Lehmann's and Ritz's bounds from two functions for a cosine potential between two walls

(a) A particle on 0 < θ < π, with ψ = 0 at both ends, has H = −d²/dθ² + V with V = −(1/4) cos 2θ + (1/4) cos 3θ (ħ²/2m = 1). E₀ < E₁ < … are its levels. Enclose E₀ and E₁ with 2 × 2 matrices.
(b) As in (a), with V = −(1/4) cos 2θ + cos 3θ.
(c) As in (a), with V = −(1/4) cos 2θ + 2 cos 3θ.

Bounds, including those on roots, are rounded outwards (lower ones down, upper ones up). Percentage gaps come from the rounded numbers as printed.

(a) Writing ψ = f(θ) sin θ turns H into −∇² + V on f, where ∇²f = f″ + 2f′ cot θ, with weight sin²θ, and V gains the constant 1. With c = cos θ ∈ [−1, 1] and the constant 1 included, V = c³ − c²/2 − 3c/4 + 5/4.

Without V, level n is n(n + 2). Since
  V − 1/2 = c³ − c²/2 − 3c/4 + 3/4 = (c + 1)[(c − 3/4)² + 3/16] ≥ 0
min–max gives E₂ ≥ 8 + 1/2 = 17/2.

Put K = H − 17/2, and take χ₁ = 1 and χ₂ = c. Then Kχ₁ = c³ − c²/2 − 3c/4 − 29/4 and Kχ₂ = c⁴ − c³/2 − 3c²/4 − 17c/4. Averaging over the normalized measure, ⟨cⁿ⁺²⟩/⟨cⁿ⟩ = (n + 1)/(n + 4) and odd moments vanish, so ⟨c²⟩ = 1/4, ⟨c⁴⟩ = 1/8, ⟨c⁶⟩ = 5/64 and ⟨c⁸⟩ = 7/128. Then
  A₁₁ = (χ₁, Kχ₁) = ⟨c³ − c²/2 − 3c/4 − 29/4⟩ = −1/8 − 29/4 = −59/8
  A₁₂ = (χ₁, Kχ₂) = ⟨c⁴ − c³/2 − 3c²/4 − 17c/4⟩ = 1/8 − 3/16 = −1/16
  A₂₂ = (χ₂, Kχ₂) = ⟨c⁵ − c⁴/2 − 3c³/4 − 17c²/4⟩ = −1/16 − 17/16 = −9/8
  B₁₁ = (Kχ₁, Kχ₁) = ⟨c⁶ − c⁵ − 5c⁴/4 − 55c³/4 + 125c²/16 + 87c/8 + 841/16⟩ = 5/64 − 5/32 + 125/64 + 841/16 = 871/16
  B₁₂ = (Kχ₁, Kχ₂) = ⟨c⁷ − c⁶ − 5c⁵/4 − 43c⁴/4 + 101c³/16 + 69c²/8 + 493c/16⟩ = −5/64 − 43/32 + 69/32 = 47/64
  B₂₂ = (Kχ₂, Kχ₂) = ⟨c⁸ − c⁷ − 5c⁶/4 − 31c⁵/4 + 77c⁴/16 + 51c³/8 + 289c²/16⟩ = 7/128 − 25/256 + 77/128 + 289/64 = 1299/256
and the overlaps are S = [[1, 0], [0, 1/4]]. A is negative definite, with determinant 2123/256.

Write E = 17/2 − s. Ritz's det(A + sS) = 0 is 64s² − 760s + 2123 = 0, with roots of at least 7.3804 and 4.4945. Lehmann's det(B + sA) = 0 is 16984s² − 201877s + 564610 = 0, with roots of at most 7.3845 and 4.5019. The latter is Ritz's method for 1/K on the vectors Kχ, and gives lower bounds on E₀ and E₁, since K has no third negative level.

So 1.1155 ≤ E₀ ≤ 1.1196 and 3.9981 ≤ E₁ ≤ 4.0055, gaps of 0.14% and 0.26% of the numerical spacing. The uncertified numerical values are 1.11664 and 4.00326.

(b) With c = cos θ ∈ [−1, 1] and the constant 1 included, V = 4c³ − c²/2 − 3c + 5/4.

Without V, level n is n(n + 2). Since
  V + 1/4 = 4c³ − c²/2 − 3c + 3/2 = (c + 1)[4(c − 9/16)² + 15/64] ≥ 0
min–max gives E₂ ≥ 8 − 1/4 = 31/4.

Put K = H − 31/4, and take χ₁ = 1 and χ₂ = c. Then Kχ₁ = 4c³ − c²/2 − 3c − 13/2 and Kχ₂ = 4c⁴ − c³/2 − 3c² − 7c/2. Averaging over the normalized measure, ⟨cⁿ⁺²⟩/⟨cⁿ⟩ = (n + 1)/(n + 4) and odd moments vanish, so ⟨c²⟩ = 1/4, ⟨c⁴⟩ = 1/8, ⟨c⁶⟩ = 5/64 and ⟨c⁸⟩ = 7/128. Then
  A₁₁ = (χ₁, Kχ₁) = ⟨4c³ − c²/2 − 3c − 13/2⟩ = −1/8 − 13/2 = −53/8
  A₁₂ = (χ₁, Kχ₂) = ⟨4c⁴ − c³/2 − 3c² − 7c/2⟩ = 1/2 − 3/4 = −1/4
  A₂₂ = (χ₂, Kχ₂) = ⟨4c⁵ − c⁴/2 − 3c³ − 7c²/2⟩ = −1/16 − 7/8 = −15/16
  B₁₁ = (Kχ₁, Kχ₁) = ⟨16c⁶ − 4c⁵ − 95c⁴/4 − 49c³ + 31c²/2 + 39c + 169/4⟩ = 5/4 − 95/32 + 31/8 + 169/4 = 1421/32
  B₁₂ = (Kχ₁, Kχ₂) = ⟨16c⁷ − 4c⁶ − 95c⁵/4 − 37c⁴ + 14c³ + 30c² + 91c/4⟩ = −5/16 − 37/8 + 15/2 = 41/16
  B₂₂ = (Kχ₂, Kχ₂) = ⟨16c⁸ − 4c⁷ − 95c⁶/4 − 25c⁵ + 25c⁴/2 + 21c³ + 49c²/4⟩ = 7/8 − 475/256 + 25/16 + 49/16 = 933/256
and the overlaps are S = [[1, 0], [0, 1/4]]. A is negative definite, with determinant 787/128.

Write E = 31/4 − s. Ritz's det(A + sS) = 0 is 32s² − 332s + 787 = 0, with roots of at least 6.709 and 3.665. Lehmann's det(B + sA) = 0 is 50368s² − 528340s + 1272001 = 0, with roots of at most 6.747 and 3.744.

So 1.003 ≤ E₀ ≤ 1.041 and 4.006 ≤ E₁ ≤ 4.085, gaps of 1.2% and 2.6% of the numerical spacing. The uncertified numerical values are 1.0234 and 4.0692.

(c) With c = cos θ ∈ [−1, 1] and the constant 1 included, V = 8c³ − c²/2 − 6c + 5/4.

Without V, level n is n(n + 2). Since
  V + 5/4 = 8c³ − c²/2 − 6c + 5/2 = (c + 1)[8(c − 17/32)² + 31/128] ≥ 0
min–max gives E₂ ≥ 8 − 5/4 = 27/4.

Put K = H − 27/4, and take χ₁ = 1 and χ₂ = c. Then Kχ₁ = 8c³ − c²/2 − 6c − 11/2 and Kχ₂ = 8c⁴ − c³/2 − 6c² − 5c/2. Averaging over the normalized measure, ⟨cⁿ⁺²⟩/⟨cⁿ⟩ = (n + 1)/(n + 4) and odd moments vanish, so ⟨c²⟩ = 1/4, ⟨c⁴⟩ = 1/8, ⟨c⁶⟩ = 5/64 and ⟨c⁸⟩ = 7/128. Then
  A₁₁ = (χ₁, Kχ₁) = ⟨8c³ − c²/2 − 6c − 11/2⟩ = −1/8 − 11/2 = −45/8
  A₁₂ = (χ₁, Kχ₂) = ⟨8c⁴ − c³/2 − 6c² − 5c/2⟩ = 1 − 3/2 = −1/2
  A₂₂ = (χ₂, Kχ₂) = ⟨8c⁵ − c⁴/2 − 6c³ − 5c²/2⟩ = −1/16 − 5/8 = −11/16
  B₁₁ = (Kχ₁, Kχ₁) = ⟨64c⁶ − 8c⁵ − 383c⁴/4 − 82c³ + 83c²/2 + 66c + 121/4⟩ = 5 − 383/32 + 83/8 + 121/4 = 1077/32
  B₁₂ = (Kχ₁, Kχ₂) = ⟨64c⁷ − 8c⁶ − 383c⁵/4 − 58c⁴ + 40c³ + 48c² + 55c/4⟩ = −5/8 − 29/4 + 12 = 33/8
  B₂₂ = (Kχ₂, Kχ₂) = ⟨64c⁸ − 8c⁷ − 383c⁶/4 − 34c⁵ + 77c⁴/2 + 30c³ + 25c²/4⟩ = 7/2 − 1915/256 + 77/16 + 25/16 = 613/256
and the overlaps are S = [[1, 0], [0, 1/4]]. A is negative definite, with determinant 463/128.

Write E = 27/4 − s. Ritz's det(A + sS) = 0 is 32s² − 268s + 463 = 0, with roots of at least 5.938 and 2.436. Lehmann's det(B + sA) = 0 is 29632s² − 266100s + 520809 = 0, with roots of at most 6.098 and 2.883.

So 0.652 ≤ E₀ ≤ 0.812 and 3.867 ≤ E₁ ≤ 4.314, gaps of 4.6% and 13% of the numerical spacing. The uncertified numerical values are 0.7508 and 4.2545.